Quantum free energy of scalar vibrations on a three-dimensional net with coordination 3, 5 and 8 at T = 1/4

The infinite net has sites A, B and C in each cell (r₁,r₂,r₃). The bonds are A–A(0,0,1), A–B, A–B(0,−1,0), A–B(0,0,−1), A–B(0,−1,−1), A–C, A–C(0,−1,−1), B–C(−1,0,0) and their translates, where a bare letter means cell 0. Each site has one displacement u, with mass 4 on A and 1 on B, C and a pinning energy (1/2)u². Bonds have energy ½κ(u − u′)², with κ = 1 on every bond. With ħ and Boltzmann's constant 1, bound W, the excess of the quantum over the classical free energy per mode.

Bounds are rounded outwards (lower ones down, upper ones up), and the gaps between them come from the printed numbers. The factor by which the site weights grow is rounded up to a multiple of 1/2.

W is the mean of g = T ln(sinh y/y), y = 2√x, over the eigenvalues x = ω² of D, the matrix of force constants with each row divided by the mass of its site. As a sum of T ln(1 + x/ν²) over Matsubara frequencies ν, g(x) has derivatives of alternating sign. The absolute entries of D map the site weights (1, 4, 2) to (31/4, 30, 14), at most 8 times as much, so x ≤ 8, and pinning gives x ≥ 1/4.

Site A has two springs to mass 4 and six springs to mass 1, so Dᵢᵢ = 9/4 and (D²)ᵢᵢ = (9/4)² + 2×1/16 + 6×1/4 = 107/16.
Site B has four springs to mass 4 and one spring to mass 1, so Dᵢᵢ = 6 and (D²)ᵢᵢ = 6² + 4×1/4 + 1 = 38.
Site C has two springs to mass 4 and one spring to mass 1, so Dᵢᵢ = 4 and (D²)ᵢᵢ = 4² + 2×1/4 + 1 = 35/2.

For k = 0, 1, …, the moments mₖ = ⟨xᵏ⟩ begin 1, 49/12, 995/48, 22759/192, 555475/768, 4687633/1024. The means of (8 − x)xᵏ begin 47/12, 191/16, 3027/64, 172813/768, 3712301/3072, 86285491/12288. Those of (x − 1/4)xᵏ begin 23/6, 473/24, 5441/48, 44393/64, 422107/96, 174832189/6144, and with both factors 263/24, 709/16, 40933/192, 110609/96.

A Gauss, Radau or Lobatto rule replaces the spectrum by a few weighted nodes with the same moments up to order K, fixing none, one or both ends of x's range as nodes. The others are the roots of a polynomial that is orthogonal under the weight which vanishes at those ends. The rule integrates a Hermite interpolant of g, whose remainder has one sign, so rules with a node at 1/4 give lower bounds and the others upper bounds.
K = 1: Lobatto gives (47/93) g(1/4) + (46/93) g(8) ≈ 0.0204 + 0.3995, so W ≥ 0.419.
   Gauss gives g(49/12), so W ≤ 0.488.
K = 2: Radau gives (146/675) g(1/4) + (529/675) g(473/92) ≈ 0.0087 + 0.4565, so W ≥ 0.4652.
   Radau gives 0.7909 g(573/188) + (584/2793) g(8) ≈ 0.30592 + 0.16889, so W ≤ 0.4749.
K = 3: Lobatto gives 0.13266 g(1/4) + 0.73012 g(2127/526) + 0.137222 g(8) ≈ 0.00535 + 0.35349 + 0.11084, so W ≥ 0.4696.
   Gauss, from the roots of 4672x² − 39044x + 62583, gives 0.52360 g(2.1624) + 0.47640 g(6.1946) ≈ 0.15267 + 0.31914, so W ≤ 0.4719.
K = 4: Radau, from the roots of 212456x² − 1958096x + 3784705, gives 0.05839 g(1/4) + 0.543900 g(2.75843) + 0.39771 g(6.4580) ≈ 0.002357 + 0.194006 + 0.274771, so W ≥ 0.47113.
   Radau, from the roots of 196956x² − 1459399x + 2069661, gives 0.4394 g(1.911) + 0.496184 g(5.49875) + 0.06440 g(8) ≈ 0.11542 + 0.30407 + 0.05202, so W ≤ 0.47151.

Gaps are relative to the last row's midpoint, W ≈ 0.471.
K | W ≥ | W ≤ | gap/W
5 | 0.471255 | 0.471355 | 0.021%
6 | 0.471333 | 0.471347 | 0.0030%
7 | 0.4713376 | 0.4713414 | 0.00081%
8 | 0.4713392 | 0.4713404 | 0.00025%
9 | 0.47133972 | 0.47134003 | 6.6×10⁻⁵%
These rules and 16 exact moments took 0.1 s. The Wigner–Kirkwood series begins 49/72 − 199/432 + 22759/34020 − 22219/18144 ≈ −0.3357, with growing terms from the second on. At K = 8, knowing only x ≤ 16 gives W ≤ 0.4713409, and having no ceiling W ≤ 0.4713414, which multiply the gap by 1.4 and 1.8. A floor of 0 in place of 1/4 gives W ≥ 0.4713389, which multiplies it by 1.3.

Doubling the mass of every B changes the moments to 1, 37/12, 177/16, 8359/192, 139411/768, …, and K = 9 then gives 0.38199272 ≤ W′ ≤ 0.38199279. The reduced isotopic partition-function ratio r per B has ln r = 3(W − W′)/T, so 1.0721631 ≤ ln r ≤ 1.0721678, where Bigeleisen and Mayer's first-order formula gives 2.00.